Temple and Schur bounds for Fe₄ as a sulfide-bridged cubane

Sites 1, 3 are Fe³⁺ (s = 5/2); sites 2, 4 are Fe²⁺ (s = 2). H = Σ J Sᵢ·Sⱼ over 6 bonds (model values, cm⁻¹):
J = 300 on 1–3
J = 200 on 2–3, 2–4
J = 180 on 1–2
J = 150 on 1–4, 3–4
Bound E(S), the lowest energy of total spin S, and find the ground state's spin.

Bounds are rounded outwards (lower ones down, upper ones up), and the terms of Schur's sum are rounded up. Errors and differences come from the printed numbers.

With S(…) summing spins, H is H₀ = 300 S₁·S₃ + 150 S(1,3)·S₄ + 200 S(1,3,4)·S₂ plus V = −20 S₁·S₂. If S(1,3) and S(1,3,4) have spins a and b, H₀ has Kambe's levels ε = 75 a(a+1) − 25 b(b+1) + 100 S(S+1) − 3675. Also −20 S₁·S₂ ≥ −20×(5/2)×2 = −100.

By Weyl, a sector's nth level is at least its nth ε − 100; ρ is this bound for n = 2. Its first Kambe state has ⟨H⟩ = η ≥ E, where each bond of V adds J × projection factors × the dot product of the groups it joins. V's squared elements w to other states follow from 6j symbols, and only nonzero ones are listed. Temple gives E ≥ η − Σw/(ρ − η) if η < ρ. The Schur complement gives E ≥ L if L < ρ and Σ w/(ε − 100 − L) ≤ η − L.

S = 0, 5 multiplets: (a, b) = (0, 2) at ε = −3825, (1, 2) at −3675, (2, 2) at −3375, (3, 2) at −2925, …
  η = −3825 + 0 = −3825, and ρ = −3775.
  To (1, 2) at −3675: w = 20²×35/2 = 7000
  Temple: E ≥ −3825 − 7000/50 ≥ −3965.0, worse than Weyl's −3925.
  Schur: L = −3887.4 works, as 7000/112.4 ≤ 62.28 ≤ 62.4.

S = 1, 13 multiplets: (a, b) = (0, 2) at ε = −3625, (1, 3) at −3625, (1, 2) at −3475, (1, 1) at −3375, …
  η = −3625 + 0 = −3625. The lowest ε is degenerate, so Weyl's E ≥ −3725 stands.

Diagonalization certifies −3862.148 ≤ E(0) ≤ −3862.147. Errors from that upper end, relative to η − E ≈ −3825 + 3862.147 = 37.147, with Schur and Ritz keeping the lowest Kambe states exactly:
  Weyl: ≥ −3925 (169%)
  Temple: ≥ −3965.0 (277%)
  1 state: ≥ −3887.4 (68%), ≤ −3825 (100%)
  2 states: ≥ −3862.63 (1.3%), ≤ −3860.7 (3.9%)
  3 states: ≥ −3862.150 (<0.01%), ≤ −3862.139 (0.022%)
Second-order perturbation theory, −3825 − 7000/150 ≈ −3871.7, is too low by 26% of η − E.

For other spins Weyl gives E(2) ≥ −3325 from (0, 2), E(3) ≥ −2725 from (0, 2), E(4) ≥ −1925 from (0, 2), and no less for the rest. So S = 0 is lowest, by between −3725 + 3862.147 = 137.147 and −3625 + 3862.148 = 237.148 cm⁻¹.